Moment hierarchy for a compass-type model on the J₁–J₂ pyrochlore lattice, K = (1, 0.4)

Spins 1/2 with Pauli matrices σ = (X, Y, Z) sit on the infinite J₁–J₂ pyrochlore lattice. Its 3D cell has four sites (A1 to A4), and A2(−1,0,0) is A2 shifted by (−1,0,0) cells. Each cell's 36 bonds form two symmetry classes:
class 1, K₁ = 1: x-bonds A1–A2, A1–A2(−1,0,0), A1–A3, A1–A3(0,0,−1), A1–A4, A1–A4(0,1,0), A2–A3(1,0,0), A2–A3(0,0,−1), A2–A4(1,0,0), A2–A4(0,1,0), A3–A4, A3–A4(0,1,1) (first neighbours, making a connected net)
class 2, K₂ = 0.4: y-bonds A1–A2(0,−1,0), A1–A2(−1,0,−1), A1–A3(0,1,0), A1–A3(−1,0,−1), A1–A4(1,0,0), A1–A4(0,1,1), A2–A3, A2–A3(1,−1,−1), A2–A4(0,0,−1), A2–A4(1,1,0), A3–A4(0,0,1), A3–A4(−1,1,0); z-bonds A1–A2(0,0,1), A1–A2(−1,1,0), A1–A3(1,0,0), A1–A3(0,−1,−1), A1–A4(0,0,−1), A1–A4(−1,1,0), A2–A3(0,1,0), A2–A3(1,0,−1), A2–A4, A2–A4(1,1,1), A3–A4(0,1,0), A3–A4(1,0,1) (second neighbours, making a connected net)
H = Σ K σᵞᵢσᵞⱼ counts each bond once. Here γ is the bond's own axis. Bound the ground-state energy per site, e.

Bounds and proved ranges are rounded outwards (lower ends down, upper ends up), and a tiny safety margin can shift even round values. Gaps and percentages come from the printed numbers.

Let k₁, k₂ be the means of ⟨σᵞσᵞ⟩ over each class. Then e = 3k₁ + 2.4 k₂. A symmetry that permutes the bonds' axes permutes X, Y and Z with them, by a rotation that includes time reversal if the permutation is odd. Squares give a first bound. Products are symmetrized, so that anticommuting strings cancel, and a string outside H is bounded by ±1.
Call A1 site 0 and A2, A3, A4, A2(−1,0,0), A3(0,0,−1), A4(0,1,0), A2(0,−1,0), A3(0,1,0), A4(1,0,0), A2(−1,0,−1), A3(−1,0,−1), A4(0,1,1), A2(0,0,1), A3(1,0,0), A4(0,0,−1), A2(−1,1,0), A3(0,−1,−1), A4(−1,1,0) sites 1 to 18, with T₁ = X₀X₁+X₀X₂+X₀X₃+X₀X₄+X₀X₅+X₀X₆ and T₂ = Y₀Y₇+Y₀Y₈+Y₀Y₉+Y₀Y₁₀+Y₀Y₁₁+Y₀Y₁₂+Z₀Z₁₃+Z₀Z₁₄+Z₀Z₁₅+Z₀Z₁₆+Z₀Z₁₇+Z₀Z₁₈. For V = 5.38 + T₁ + 0.46 T₂,
  0 ≤ V² = 28.9444 + 10.76 T₁ + 4.9496 T₂ + T₁² + 0.92 T₁T₂ + 0.2116 T₂².
On average T₁ = 6k₁, T₂ = 12k₂, T₁² ≤ 24 + 12k₁, T₁T₂ = 0 and T₂² ≤ 60 + 12k₂, so 76.56 k₁ + 61.9344 k₂ ≥ −65.6404.
Multiplying by 0.03875 gives e ≥ −2.54357 + R, with the remainder R = 0.0333 k₁ + 0.00005 k₂ (rounded away from zero). Since k₁ ≥ −1 and k₂ ≥ −1, R ≥ −0.03335. So e ≥ −2.5770.

Any state bounds e from above. These repeat a unit along the given cell vectors, perhaps with commuting or disjoint gates on top, so that interval arithmetic can evaluate them on the infinite lattice.
optimized unit | repeated by | e ≤
four unentangled spins | (1,0,0) (0,1,0) (0,0,1) | −1 + 10⁻⁶
four spins with 36 commuting gates exp(−iθSᶻSᶻ), one a bond, in local axes | (1,0,0) (0,1,0) (0,0,1) | −1.1047
one 16-site cluster | (1,0,2) (1,0,0) (1,−2,0) | −1.0345
one 16-site cluster joined by four 4-site gates | (1,0,2) (1,0,0) (1,−2,0) | −1.0476

The matrix ⟨P†Q⟩ over any list of operators is positive semidefinite in every state. A ground state averaged over symmetries keeps its energy, so entries can be equated under translations and 48 point operations, and many vanish or coincide by spin symmetries and time reversal. Optimizing over the remaining entries, or moments, is a semidefinite program, whose dual certificate is verified in interval arithmetic. The list is centred on A1, with 1 included, and reach is the sum of an operator's sites' distances from the centre, in bonds. For example, with A1, A2, A2(0,−1,0), A2(0,0,1) as sites 0 to 3, the matrix's real part includes
P \ Q | X₀ | X₁ | iY₀Z₃ | iZ₀Y₂
X₀ | 1 | k₁ | −k₂ | k₂
X₁ | k₁ | 1 | 0 | 0
iY₀Z₃ | −k₂ | 0 | 1 | 0
iZ₀Y₂ | k₂ | 0 | 0 | 1

rung | operators added (how many) | moments | e ≥ | relative gap to −1.1047 | uncertified k₁, k₂ | seconds
1 | X, Y, Z to reach 1 (57); H's own bond strings to reach 1 (18) | 24 | −1.5362 | 39% | −0.27, −0.31 | <0.1
2 | X, Y, Z to reach 2 (309); H's own bond strings to reach 2 (66) | 247 | −1.5362 | 39% | −0.27, −0.31 | 0.2
3 | other Pauli strings on bonds to reach 1 (144) | 365 | −1.2848 | 16% | −0.26, −0.21 | 0.5
4 | H's own bond strings to reach 3 (276); other Pauli strings on bonds to reach 2 (528) | 3261 | −1.2833 | 16% | −0.26, −0.21 | 14

Starting from rung 3's −1.2848, each group of operators is either dropped or extended by one shell, and the extensions' gains were used to choose rung 4:
operators | e ≥ if dropped | next reach (how many) | moments | e ≥ if extended
X, Y, Z | −1.5161 | not run | – | –
H's own bond strings | −1.2848 | 3 (276) | 1419 | −1.2848
other Pauli strings on bonds | −1.5362 | 2 (528) | 1929 | −1.2833
Dropping other Pauli strings on bonds costs most, 0.2514 or 140% of that rung's gap. Of the extensions that were run, that of other Pauli strings on bonds gains most, 0.0015 or 0.83% of that rung's gap.

Rung 4 raises the −2.5770 worked out above to −1.2833, with a separate certificate that isn't printed. So −1.2833 ≤ e ≤ −1.1047, which is 0.1047 to 0.2833 below the unentangled state's −1. Minimizing and maximizing a mean under rung 3 and e ≤ −1.1047 bounds it too.
symmetry-averaged mean | rung 4, uncertified | best trial state | proved range
k₁ | −0.257 | −0.304 | −0.330 to −0.117
k₂ | −0.214 | −0.080 | −0.314 to −0.048

At other values of K₂, rung 3 and a state with commuting gates, its repeating unit and angles chosen afresh for each row, give these bounds, beside the rung's uncertified means:
K₂ | e ≥ | e ≤ | relative gap | k₁ | k₂
−0.2 | −1.1423 | −1.0310 | 11% | −0.26 | 0.29
0 | −1.0001 | −0.9999 | 0.020% | −0.33 | 0.00
0.2 | −1.0754 | −1.0282 | 4.6% | −0.31 | −0.13
0.6 | −1.5724 | −1.2169 | 29% | −0.21 | −0.26
0.8 | −1.9003 | −1.4759 | 29% | −0.18 | −0.28
1.2 | −2.6141 | −2.0572 | 27% | −0.13 | −0.31